One electron on the bare nuclei of C₄H₆N₂O₂ (SMILES C=C(C(N)=O)C(N)=O)

The 14 nuclei of C₄H₆N₂O₂ are fixed by this idealized Z-matrix, in bohr and degrees:
C1
C2 C1 2.55
C3 C2 2.85 C1 117
N4 C3 2.55 C2 116 C1 −170
O5 C3 2.3 C2 123 C1 10
C6 C2 2.8 C1 121 C3 −175
N7 C6 2.6 C2 117 C1 −30
O8 C6 2.3 C2 122 C1 150
H9 C1 2.05 C2 123 C3 175
H10 C1 2.05 C2 121 C3 0
H11 N4 1.9 C3 121 C2 10
H12 N4 1.9 C3 118 C2 175
H13 N7 1.9 C6 123 C2 −10
H14 N7 1.9 C6 117 C2 −175
One nonrelativistic electron in ℝ³ has H = −½Δ − Σ Zᵢ/rᵢ in atomic units. We enclose the deepest levels of this ion, C₄H₆N₂O₂⁵⁹⁺.

Bounds are rounded outwards (lower ones down, upper ones up). Percentages come from the printed numbers.

Near a nucleus Z, the other 13 attract by Φ + U₁ + U₂ + …, where the multipole Uₗ has the angular mean square (Mₗrˡ)²/(2l+1), so M₁ is the field. Its 1s level should be near e = −Z²/2 − Φ. Distances are shown rounded, but all sums use them unrounded.
C1: Φ = 6/2.55 + 6/4.61 + 7/6.85 + 8/5.28 + 6/4.66 + 7/5.42 + 8/6.66 + 2×1/2.05 + 1/7.37 + 1/8.39 + 1/5.02 + 1/7.31 ≈ 11.537, so e ≈ −29.537. The fields, 0.92 from C2, 0.29 from O5, 0.28 from C3, 0.28 from C6 and 9 more, combine to M₁ = 1.77; M₂ = 0.505 and M₃ = 0.200.
C2: Φ = 6/2.55 + 6/2.85 + 7/4.58 + 8/4.53 + 6/2.8 + 7/4.61 + 8/4.47 + 1/4.05 + 1/4.01 + 1/4.88 + 2×1/6.32 + 1/5.000 ≈ 14.422, so e ≈ −32.422. The fields, 0.92 from C1, 0.77 from C6, 0.74 from C3, 0.40 from O8 and 9 more, combine to M₁ = 0.396; M₂ = 0.621 and M₃ = 0.272.
C3: Φ = 6/4.61 + 6/2.85 + 7/2.55 + 8/2.3 + 6/4.94 + 7/7.17 + 8/5.62 + 1/6.54 + 1/4.96 + 1/3.89 + 1/3.83 + 1/7.69 + 1/8.69 ≈ 14.364, so e ≈ −32.364. The fields, 1.5 from O5, 1.1 from N4, 0.74 from C2, 0.28 from C1 and 9 more, combine to M₁ = 0.208; M₂ = 0.839 and M₃ = 0.433.
N4: Φ = 6/6.85 + 6/4.58 + 6/2.55 + 8/4.22 + 6/5.45 + 7/7.94 + 8/5.06 + 1/8.59 + 1/7.47 + 2×1/1.9 + 1/8.91 + 1/9.05 ≈ 11.521, so e ≈ −36.021. The fields, 0.92 from C3, 0.45 from O5, 0.31 from O8, 0.29 from C2 and 9 more, combine to M₁ = 1.70; M₂ = 0.511 and M₃ = 0.237.
O5: Φ = 6/5.28 + 6/4.53 + 6/2.3 + 7/4.22 + 6/7.05 + 7/9.06 + 8/7.91 + 1/7.33 + 1/4.69 + 1/5.92 + 1/4.64 + 1/9.23 + 1/10.7 ≈ 10.297, so e ≈ −42.297. The fields, 1.1 from C3, 0.39 from N4, 0.29 from C2, 0.21 from C1 and 9 more, combine to M₁ = 2.24; M₂ = 0.622 and M₃ = 0.226.
C6: Φ = 6/4.66 + 6/2.8 + 6/4.94 + 7/5.45 + 8/7.05 + 7/2.6 + 8/2.3 + 1/5.15 + 1/6.54 + 1/4.70 + 1/7.35 + 1/3.97 + 1/3.85 ≈ 14.444, so e ≈ −32.444. The fields, 1.5 from O8, 1.0 from N7, 0.77 from C2, 0.28 from C1 and 9 more, combine to M₁ = 0.572; M₂ = 0.802 and M₃ = 0.434.
N7: Φ = 6/5.42 + 6/4.61 + 6/7.17 + 7/7.94 + 8/9.06 + 6/2.6 + 8/4.27 + 1/4.97 + 1/7.46 + 1/7.19 + 1/9.84 + 2×1/1.9 ≈ 10.821, so e ≈ −35.321. The fields, 0.89 from C6, 0.44 from O8, 0.28 from C2, 0.28 from H13 and 9 more, combine to M₁ = 1.70; M₂ = 0.502 and M₃ = 0.229.
O8: Φ = 6/6.66 + 6/4.47 + 6/5.62 + 7/5.06 + 8/7.91 + 6/2.3 + 7/4.27 + 1/7.30 + 1/8.37 + 1/3.61 + 1/6.79 + 1/5.99 + 1/4.66 ≈ 11.017, so e ≈ −43.017. The fields, 1.1 from C6, 0.38 from N7, 0.30 from C2, 0.27 from N4 and 9 more, combine to M₁ = 2.16; M₂ = 0.580 and M₃ = 0.225.

Cutting space into disjoint balls and their exterior, with Neumann conditions, lowers every level. For a nucleus alone in a ball of radius d, the slopes of hydrogen's regular s and p solutions at Zd give floors, in units of Z²: O (d = 0.7) has its first two levels above −0.503×64 and −0.181×64; N (d = 0.8) has its first two levels above −0.503×49 and −0.181×49; C (d = 0.8) has its first two levels above −0.509×36 and −0.193×36; H (d = 0.5) has no level under −3.056. In C6's ball the others attract by at most Σ Z/(distance − 0.8) ≈ 6/3.86 + 6/2 + 6/4.14 + 7/4.65 + 8/6.25 + 7/1.8 + 8/1.5 + 1/4.35 + 1/5.74 + 1/3.90 + 1/6.55 + 1/3.17 + 1/3.05, which rounds up to 19.5. The exterior's potential is harmonic, so it is lowest on some ball's surface. For each ball, here are that attraction, the floors under its first two levels, and the floor under the potential on its surface.
ball | others | first | second | surface
C1 | 14.7 | −33.1 | −21.7 | −22.2
C2 | 18.9 | −37.3 | −25.9 | −26.4
C3 | 19.4 | −37.8 | −26.4 | −26.9
N4 | 14.9 | −39.6 | −23.8 | −23.7
O5 | 12.6 | −44.8 | −24.2 | −24.1
C6 | 19.5 | −37.9 | −26.5 | −27.0
N7 | 13.9 | −38.6 | −22.8 | −22.7
O8 | 13.5 | −45.7 | −25.1 | −25.0
H11 (the worst H) | 16.5 | −19.6 | – | −18.5
So at most 8 levels lie under ρ = −27, set by C6's surface, and the ground energy is at least −45.7, against −1800 for the united atom.

With that count, Temple's lower bound lies about σ²/(−27 − e) under the energy of a trial function with variance σ². A plain 1s has σ² ≈ M₁²/Z² + 9M₂²/2Z⁴ + 45M₃²/Z⁶. The factor 1 + Σ Uₗ(1/(lZ²) + r/((l+1)Z)), over l ≤ L, cancels those multipoles and gains about 9M₁²/4Z⁴ + 15M₂²/2Z⁶ + 525M₃²/8Z⁸.
C1: σ² ≈ 1.77²/36 + 0.505²/288 + 0.200²/1037 ≈ 0.088, and with every remainder bounded it is at most 0.089, costing 0.089/2.54 = 0.035. Polarizing gains 0.0054 + 4.1×10⁻⁵ + 1.6×10⁻⁶, and leaves σ² ≤ 0.0018, 0.00035, 0.00029 for L = 1, 2, 3.
C2: σ² ≈ 0.396²/36 + 0.621²/288 + 0.272²/1037 ≈ 0.0058, and with every remainder bounded it is at most 0.0059, costing 0.0059/5.42 = 0.0011. Polarizing gains 0.00027 + 6.2×10⁻⁵ + 2.9×10⁻⁶, and leaves σ² ≤ 0.0015, 8.7×10⁻⁵, 6.8×10⁻⁶ for L = 1, 2, 3.
C3: σ² ≈ 0.208²/36 + 0.839²/288 + 0.433²/1037 ≈ 0.0038, and with every remainder bounded it is at most 0.0040, costing 0.0040/5.36 = 0.00075. Polarizing gains 7.5×10⁻⁵ + 0.00011 + 7.3×10⁻⁶, and leaves σ² ≤ 0.0028, 0.00024, 2.7×10⁻⁵ for L = 1, 2, 3.
N4: σ² ≈ 1.70²/49 + 0.511²/534 + 0.237²/2614 ≈ 0.059, and with every remainder bounded it is at most 0.060, costing 0.060/9.02 = 0.0067. Polarizing gains 0.0027 + 1.7×10⁻⁵ + 6.4×10⁻⁷, and leaves σ² ≤ 0.00075, 9.4×10⁻⁵, 6.6×10⁻⁵ for L = 1, 2, 3.
O5: σ² ≈ 2.24²/64 + 0.622²/910 + 0.226²/5825 ≈ 0.079, and with every remainder bounded it is at most 0.079, costing 0.079/15.3 = 0.0052. Polarizing gains 0.0028 + 1.1×10⁻⁵ + 2.0×10⁻⁷, and leaves σ² ≤ 0.00070, 7.4×10⁻⁵, 6.1×10⁻⁵ for L = 1, 2, 3.
C6: σ² ≈ 0.572²/36 + 0.802²/288 + 0.434²/1037 ≈ 0.012, and with every remainder bounded it is at most 0.012, costing 0.012/5.44 = 0.0022. Polarizing gains 0.00057 + 0.00010 + 7.4×10⁻⁶, and leaves σ² ≤ 0.0027, 0.00026, 3.5×10⁻⁵ for L = 1, 2, 3.
N7: σ² ≈ 1.70²/49 + 0.502²/534 + 0.229²/2614 ≈ 0.059, and with every remainder bounded it is at most 0.060, costing 0.060/8.32 = 0.0072. Polarizing gains 0.0027 + 1.6×10⁻⁵ + 6.0×10⁻⁷, and leaves σ² ≤ 0.00076, 9.5×10⁻⁵, 6.8×10⁻⁵ for L = 1, 2, 3.
O8: σ² ≈ 2.16²/64 + 0.580²/910 + 0.225²/5825 ≈ 0.073, and with every remainder bounded it is at most 0.074, costing 0.074/16.0 = 0.0046. Polarizing gains 0.0026 + 9.6×10⁻⁶ + 2.0×10⁻⁷, and leaves σ² ≤ 0.00059, 6.5×10⁻⁵, 5.2×10⁻⁵ for L = 1, 2, 3.

Lehmann's method treats the 8 functions together: if (H−λ)(H−ρ) is negative on the span of m of them, m levels lie between λ and ρ. Terms between sites are bounded by Cauchy–Schwarz. This and Ritz's upper bounds take 1.3 s of interval arithmetic. The table has each level's enclosure without polarization, its widths before rounding as L grows, and the best enclosure.
level | near | L=0 | widths at L=1, 2, 3 | best | width/Φ
1 | O8 | [−43.0219, −43.0172] | 4×10⁻⁵, 4×10⁻⁶, 3×10⁻⁶ | [−43.019823, −43.019819] | 4×10⁻⁵%
2 | O5 | [−42.3021, −42.2969] | 5×10⁻⁵, 4×10⁻⁶, 3×10⁻⁶ | [−42.299688, −42.299683] | 5×10⁻⁵%
3 | N4 | [−36.0280, −36.0212] | 8×10⁻⁵, 1×10⁻⁵, 7×10⁻⁶ | [−36.024034, −36.024027] | 6×10⁻⁵%
4 | N7 | [−35.3285, −35.3212] | 9×10⁻⁵, 1×10⁻⁵, 7×10⁻⁶ | [−35.324025, −35.324017] | 7×10⁻⁵%
5 | C6 | [−32.4465, −32.4442] | 0.0005, 6×10⁻⁵, 1×10⁻⁵ | [−32.44496, −32.44494] | 0.0001%
6 | C2 | [−32.4229, −32.4217] | 0.0003, 3×10⁻⁵, 1×10⁻⁵ | [−32.42209, −32.42207] | 0.0001%
7 | C3 | [−32.36463, −32.36387] | 0.0005, 5×10⁻⁵, 8×10⁻⁶ | [−32.364079, −32.364070] | 6×10⁻⁵%
8 | C1 | [−29.573, −29.537] | 0.0007, 0.0001, 0.0001 | [−29.5431, −29.5429] | 0.002%

The O levels spread over at least 0.720, from O8 up to O5. The N levels spread over at least 0.700, from N4 up to N7. The C levels spread over at least 2.90, from C6 up to C1. To more digits C1's e is in [−29.5373921, −29.5373920], so level 8 lies between 0.00550 and 0.00571 below it. The balls' −45.7 was 6.2% too low.